Ground state of 5 logarithmic charges on the interval (−2, 3) beside 3 fixed charges

5 classical unit charges move on the interval (−2, 3), with the pair energy −ln|x − x′|. Each also has the energy U(x) = −(3/2) ln|x + 2| − (1/2) ln|x| − (3/2) ln|x − 3|, from a charge 3/2 fixed at −2, a charge 1/2 fixed at 0 and a charge 3/2 fixed at 3. Find the lowest energy E₀, and how many charges lie on each side of 0.

Bounds, including the cost of any other n, are rounded outwards (lower ones down, upper ones up). Gaps come from the printed bounds.

With the order fixed, and the number n of charges left of 0, every term is convex, so the energy lies above its tangent plane and a stationary point is that sector's minimum. Following Stieltjes, let y = Π(x − x_i). The force on x_i from the other mobile charges is y″/(2y′), and must equal U′ = −(3/2)/(x + 2) − (1/2)/x − (3/2)/(x − 3). So (x³ − x² − 6x)y″ + (7x² − 4x − 6)y′ vanishes at all 5 zeros of y, and is a multiple of y. The leading power fixes the factor as 55x + λ, with λ still free.

Moving 55xy to the left leaves a tridiagonal eigenvalue problem for λ:
1 ↦ −55x
x ↦ −48x² − 4x − 6
x² ↦ −39x³ − 10x² − 24x
x³ ↦ −28x⁴ − 18x³ − 54x²
x⁴ ↦ −15x⁵ − 28x⁴ − 96x³
x⁵ ↦ −40x⁵ − 150x⁴
The leading minors of λ minus this matrix, by the three-term recursion, are
λ
λ² + 4λ − 330
λ³ + 14λ² − 1442λ − 3300
λ⁴ + 32λ³ − 3296λ² − 37680λ + 635580
λ⁵ + 60λ⁴ − 5088λ³ − 167600λ² + 3456636λ + 26666640
λ⁶ + 100λ⁵ − 4938λ⁴ − 443120λ³ + 4168636λ² + 249712080λ − 363389400

The last has 6 real roots. Each gives a y with a different n, as isolating its zeros in interval arithmetic shows, so every sector is covered. Σx and E use the unrounded zeros.
λ | Σx | zeros | n | E, at least
−105.48 | −4.365 | −1.73, −1.323, −0.843, −0.39, −0.08 | 5 | −4.9776
−60.26 | −1.351 | −1.665, −1.168, −0.599, −0.136, 2.217 | 4 | −11.8326
−24.223 | 1.052 | −1.585, −0.967, −0.289, 1.483, 2.41 | 3 | −15.3310
1.426 | 2.762 | −1.495, −0.727, 0.769, 1.72, 2.494 | 2 | −16.318803
26.798 | 4.453 | −1.349, 0.299, 1.066, 1.881, 2.556 | 1 | −15.3175
61.739 | 6.783 | 0.14, 0.647, 1.337, 2.039, 2.619 | 0 | −11.7343
Each sector attains its E, so −16.318803 ≤ E₀ ≤ −16.318802, with n = 2. Any other n costs at least 0.98 more. For n = 2, y ≈ x⁵ − 2.762x⁴ − 2.455x³ + 8.021x² + 0.8521x − 3.584.

Cluster bounds, for comparison. Averaging over all subsets of m charges, E is 20/(m(m − 1)) times the mean energy of a subset in the weaker field tU, with t = (m − 1)/4. The same equation gives a subset's minimum. The last column is the gap per pair, relative to the unit coupling.
m | t | best positions | minimum | factor | lower bound | gap
2 | 1/4 | −1.228, 2.155 | −2.25498 | 10 | −22.550 | 62%
3 | 1/2 | −1.314, 0.863, 2.379 | −5.67106 | 10/3 | −18.904 | 26%
4 | 3/4 | −1.489, −0.563, 1.279, 2.405 | −10.27539 | 5/3 | −17.126 | 8.1%